Entropy of the hard-core lattice gas on a two-dimensional net with coordination 5 and 6

The infinite net has sites A, B, C and D in each cell (x,y). The bonds are A–B, A–B(1,0), A–C, A–C(0,−1), A–D, A–D(0,−1), B–C, B–D, B–D(0,−1), C–D, C–D(1,0) and their translates, where a bare letter means cell 0. Each site holds n = 0 or 1 particles. The Boltzmann weight has a factor (1 − nᵢnⱼ) for each bond. Z sums these weights on a box of N sites with free boundaries. Bound p = lim (ln Z)/N, the entropy per site.

Bounds are rounded outwards (lower ones down, upper ones up). Gaps and percentages come from the printed numbers.

Give the states 0, 1 independent probabilities (1, 0) on A, B and D; (1/2, 1/2) on C, which breaks no exclusion. No state has an entropy above p, so p ≥ 0.1732.

Order the sites by y, then x, then letter, and write the weight as a product of one factor W per site, which depends on that site and on a few earlier ones, its shield. Summing over the last site turns its W into a number R(shield), and so on backwards, so each site multiplies Z by between min R and max R. Moving a positive factor from some sites in one W to their translates in another leaves p unchanged, and can make R more even. Each site is numbered 0, and its shield 1, 2, … is the first k of its list, but always includes those before the semicolon, with which it interacts.
A: D(0,−1), C(0,−1); C(−1,0), A(−1,0), D(1,−1), C(1,−1), D(2,−1), D(−1,0), C(2,−1), D(3,−1)
B: A, A(−1,0), D(0,−1); C(−1,0), D(1,−1), D(−1,0), C(1,−1), D(2,−1), C(2,−1), D(−2,0)
C: B, A; C(−1,0), D(1,−1), C(1,−1), D(−1,0), D(2,−1), C(2,−1), D(−2,0), C(−2,0)
D: C, B, A, C(−1,0); D(−1,0), D(1,−1), D(−2,0), C(−2,0), C(1,−1), D(2,−1)
States that break an exclusion within the shield cannot occur, and are left out.

With nothing moved, only the sites that interact with site 0 matter.
A: With the exclusion already obeyed on 1–2, W = (1 − n₀n₁)(1 − n₀n₂), so R(00) = 2, R(01) = R(10) = 1.
B: With the exclusion already obeyed on 1–3, W = (1 − n₀n₁)(1 − n₀n₂)(1 − n₀n₃), so R(000) = 2, and otherwise R = 1.
C: With the exclusion already obeyed on 1–2, W = (1 − n₀n₁)(1 − n₀n₂), so R(00) = 2, R(01) = R(10) = 1.
D: With the exclusion already obeyed on 1–2, 1–3 and 2–3, W = (1 − n₀n₁)(1 − n₀n₂)(1 − n₀n₃)(1 − n₀n₄), so R(0000) = 2, and otherwise R = 1.
Hence 1 × 1 × 1 × 1 ≤ e^(4p) ≤ 2 × 2 × 2 × 2, and 0.000 ≤ p ≤ 0.694.

At k = 2, move factors from 2 of A to 0 of C; 1 of A to 0 of D; 1 of B to 0 of A; 2 of B to 0 of A; 3 of B to 0 of D; 2 of C to 0 of A; 1 of C to 0 of B and 2 of D to 0 of B.
A: With the exclusion already obeyed on 1–2, W = (1 − n₀n₁)(1 − n₀n₂) · (10/7)^(n₁ + n₂) · (6/7)^(2n₀) · (3/5)^n₀, so R(00) = 1 + 108/245 = 353/245, R(01) = R(10) = 10/7.
B: With the exclusion already obeyed on 1–3, W = (1 − n₀n₁)(1 − n₀n₂)(1 − n₀n₃) · (7/6)^(n₁ + n₂ + n₃) · (3/5)^n₀ · (5/8)^n₀, so R(000) = 1 + 3/8 = 11/8, R(001) = R(010) = R(100) = 7/6, R(011) = R(110) = 49/36.
C: With the exclusion already obeyed on 1–2, W = (1 − n₀n₁)(1 − n₀n₂) · (7/10)^n₀ · (5/3)^(n₁ + n₂), so R(00) = 1 + 7/10 = 17/10, R(01) = R(10) = 5/3.
D: With the exclusion already obeyed on 1–2, 1–3 and 2–3, W = (1 − n₀n₁)(1 − n₀n₂)(1 − n₀n₃)(1 − n₀n₄) · (7/10)^n₀ · (6/7)^n₀ · (8/5)^n₂, so R(0000) = R(0100) = R(0101) = 1 + 3/5 = 8/5, and otherwise R = 1.
Hence 10/7 × 7/6 × 5/3 × 1 ≤ e^(4p) ≤ 353/245 × 11/8 × 17/10 × 8/5, and 0.255 ≤ p ≤ 0.422.

Next, arbitrary moved factors are optimized for each side separately, the lower one by a local search. The upper bound is then the Markov entropy decomposition, which replaces the entropy per site by that of a site given its shield. Gaps are relative to Δ ≈ 0.347, the midpoint of the best bounds.
k | shield states | p ≥ | p ≤ | gap/Δ | time
2 | 20 | 0.330 | 0.365 | 10% | 0.2 s
3 | 26 | 0.337 | 0.365 | 8.1% | 0.2 s
4 | 38 | 0.342 | 0.358 | 4.6% | 0.2 s
5 | 63 | 0.3451 | 0.3491 | 1.2% | 0.2 s
6 | 99 | 0.3469 | 0.3483 | 0.40% | 0.3 s
7 | 168 | 0.34710 | 0.34778 | 0.20% | 0.5 s
8 | 248 | 0.34722 | 0.34756 | 0.098% | 0.6 s
9 | 420 | 0.34737 | 0.34751 | 0.040% | 0.9 s
10 | 680 | 0.347403 | 0.347458 | 0.016% | 3 s

The Bethe approximation, 0.3645, lies 4.9% of Δ above the best upper bound. At k = 9, the upper bound is 0.694 with nothing moved, 0.3649 with one-site factors, 0.34777 with pairs, 0.34752 with triples and 0.34751 with four-site factors, as with all factors.

The local distribution that attains the k = 10 upper bound has, uncertified, ⟨nᵢ⟩ = 0.172, against 0.125 in the product state. With an added weight w^(nᵢ) for each site, w = 50/51 gives p ≤ 0.344053 and w = 51/50 gives p ≤ 0.350880. As p is convex in ln w, with slope ⟨nᵢ⟩, chords to p ≥ 0.347403 prove 0.1691 ≤ ⟨nᵢ⟩ ≤ 0.1756, averaged over sites.